Temple's bound for H₇⁶⁺ as a piece of the body-centred cubic lattice

Nuclei 1–7, each of charge 1, are fixed at (0,1,1), (1,0,0), (1,0,2), (2,1,1), (3,0,2), (3,2,2) and (4,1,1), in units of 2/√3. An electron in ℝ³, at distances r₁, …, r₇ from them, has H = −½Δ − 1/r₁ − … − 1/r₇ in atomic units. We enclose its ground energy E from a trial function's mean ⟨H⟩ and variance σ².

Bounds are rounded outwards (lower ones down, upper ones up), and gaps come from the printed numbers. Each basis's ⟨H⟩ and Eckart's numerator are rounded up, and ρ and Eckart's denominator down.

The point group C₂ makes the sites within {1,7}, {2,6} and {3,5} equivalent. The distances, which the sums use unrounded, are
site | to 1 | to 2 | to 3 | to 4 | to 5 | to 6 | to 7 | others' charge/distance, summed | ⟨H⟩ in its 1s orbital
1 | 0 | 2 | 2 | 2.31 | 3.83 | 3.83 | 4.62 | 2.17 | −2.60
2 | 2 | 0 | 2.31 | 2 | 3.27 | 4 | 3.83 | 2.25 | −2.68
3 | 2 | 2.31 | 0 | 2 | 2.31 | 3.27 | 3.83 | 2.43 | −2.85
4 | 2.31 | 2 | 2 | 0 | 2 | 2 | 2.31 | 2.87 | −3.23

The ground state has no node, so the group leaves it unchanged, and all trial functions below are invariant too. If ρ is at most the next level of that symmetry, then ⟨(H−E)(H−ρ)⟩ ≥ 0, so E ≥ ⟨H⟩ − σ²/(ρ − ⟨H⟩) once ⟨H⟩ < ρ. Birman–Schwinger with N Sturmian shells on each of the 7 sites and a bounded tail certifies these floors under the first three such levels:
N | lowest | second | third | time
2 | −4.65 | −4.50 | −4.49 | 20 ms
4 | −3.53 | −2.85 | −2.77 | 30 ms
6 | −3.47 | −2.70 | −2.53 | 90 ms
8 | −3.46 | −2.68 | −2.49 | 0.5 s
10 | −3.451 | −2.665 | −2.477 | 2.2 s
So take ρ = −2.67.

As a first trial function u, add up
2e^(−1.2rᵢ²) for i = 1,7;
3e^(−1.2rᵢ²) for i = 2,6;
4e^(−1.2rᵢ²) for i = 3,5;
3e^(−0.15r₄²) + 10e^(−1.2r₄²).
With T = −½Δ and V = T − H, normalized u has ⟨T⟩ = 0.549, ⟨V⟩ = 3.841, ‖Tu‖² = 1.159, 2⟨Tu,Vu⟩ = 5.748 and ⟨V²⟩ = 16.177. So ⟨H⟩ is in [−3.293, −3.292] and σ² = ‖Hu‖² − ⟨H⟩² ≈ 1.159 − 5.748 + 16.177 − 10.838, from unrounded integrals, is at most 0.751, which gives E ≥ −3.293 − 0.751/0.622 ≥ −4.51.

Now give each site Gaussians with exponents 0.03×2.5ʲ, j = 0–31 for s, 1–10 for p, 1–6 for d and 2–4 for f, and keep their combinations of that symmetry; the interval integrals take 14 s. Temple uses the Ritz vector, and Lehmann's bound is Temple's maximized over the basis, which grows in j or in angular momentum, whichever gives the smaller σ². The split is the percentage of σ² within 0.1 of a site, from 0.1 to 1, and beyond 1 (uncertified).
basis | size | ⟨H⟩ | σ² ≤ | split | Temple | Lehmann | its gap/(−E)
s, j≤3 | 16 | −3.363 | 0.571 | 32/52/16 | −4.19 | −4.13 | 22%
s, j≤6 | 28 | −3.411 | 0.359 | 66/21/13 | −3.90 | −3.84 | 12%
s, j≤10 | 44 | −3.413 | 0.141 | 38/28/34 | −3.61 | −3.58 | 4.8%
sp, j≤10 | 144 | −3.4458 | 0.0574 | 85/9/6 | −3.520 | −3.515 | 2.0%
sp, j≤15 | 164 | −3.4458 | 0.0136 | 43/33/24 | −3.464 | −3.461 | 0.44%
spd, j≤15 | 272 | −3.44710 | 0.00584 | 92/5/3 | −3.4547 | −3.4542 | 0.21%
spd, j≤20 | 292 | −3.44710 | 0.00106 | 56/25/19 | −3.4485 | −3.4482 | 0.032%
spdf, j≤20 | 364 | −3.447140 | 0.000565 | 94/3/3 | −3.44787 | −3.44785 | 0.021%
spdf, j≤25 | 384 | −3.447140 | 9.27×10⁻⁵ | 65/20/15 | −3.44726 | −3.44725 | 0.0032%
spdf, j≤31 | 408 | −3.4471405 | 4.15×10⁻⁵ | 23/44/33 | −3.447194 | −3.447179 | 0.0011%
In the last row Temple's bound is 4.15×10⁻⁵/0.777 ≈ 5.3×10⁻⁵ under ⟨H⟩, and beats the Sturmian floor −3.451.

Raising the top exponent from 2.7×10⁶ to 2.7×10⁸ divides σ² by 6.1 and lifts Temple's bound by 0.00061, while the unrounded ⟨H⟩ moves by less than 10⁻⁹. A missing cusp costs variance in proportion to (charge × ψ)² at the site. The best ψ has |ψ| = 0.12 at {1,7}, |ψ| = 0.16 at {2,6}, |ψ| = 0.24 at {3,5} and |ψ| = 0.54 at {4}, which, counting every site, predicts shares of 6%, 10%, 24% and 60% (rounded to total 100%); within 0.1 of the sites, the row spdf, j≤20 has 6%, 11%, 24% and 59%.

Leaving out some of the 408 functions moves the two unrounded bounds as follows:
left out | ⟨H⟩ rises by | Lehmann falls by
j>10 | 6.6×10⁻⁶ | 0.061
exponents up to 0.075 | 4.5×10⁻⁸ | 3.7×10⁻⁷
p | 0.00087 | 0.0093
d | 0.00062 | 0.0035
f | 3.4×10⁻⁵ | 0.00035
those on {1,7} | 0.0024 | 0.011
those on {2,6} | 0.0035 | 0.0098
those on {3,5} | 0.0091 | 0.0085
those on {4} | 0.019 | 0.039

The second level's floor from N = 2, −4.50, is under E itself and can't serve as ρ. With ρ = −2.85 from N = 4, Temple's last gap would be 6.9×10⁻⁵ in place of 5.3×10⁻⁵. Ignoring symmetry, ρ couldn't exceed the first excited level, about −2.965 (uncertified), which would widen the gap at least 1.6-fold. Lehmann's method with two levels under ρ = −2.48 gives E ≥ −3.447171. Its floor for the second level of this symmetry, with the second Ritz value, puts that level in [−2.65851, −2.65826], which is [0.78863, 0.78892] above E. By Eckart's inequality, at most (⟨H⟩ − E)/(ρ − E) ≤ 3.1×10⁻⁵/0.777 ≤ 4.0×10⁻⁵ of the last Ritz vector's squared norm lies outside the true state. Altogether −3.447171 ≤ E ≤ −3.4471405.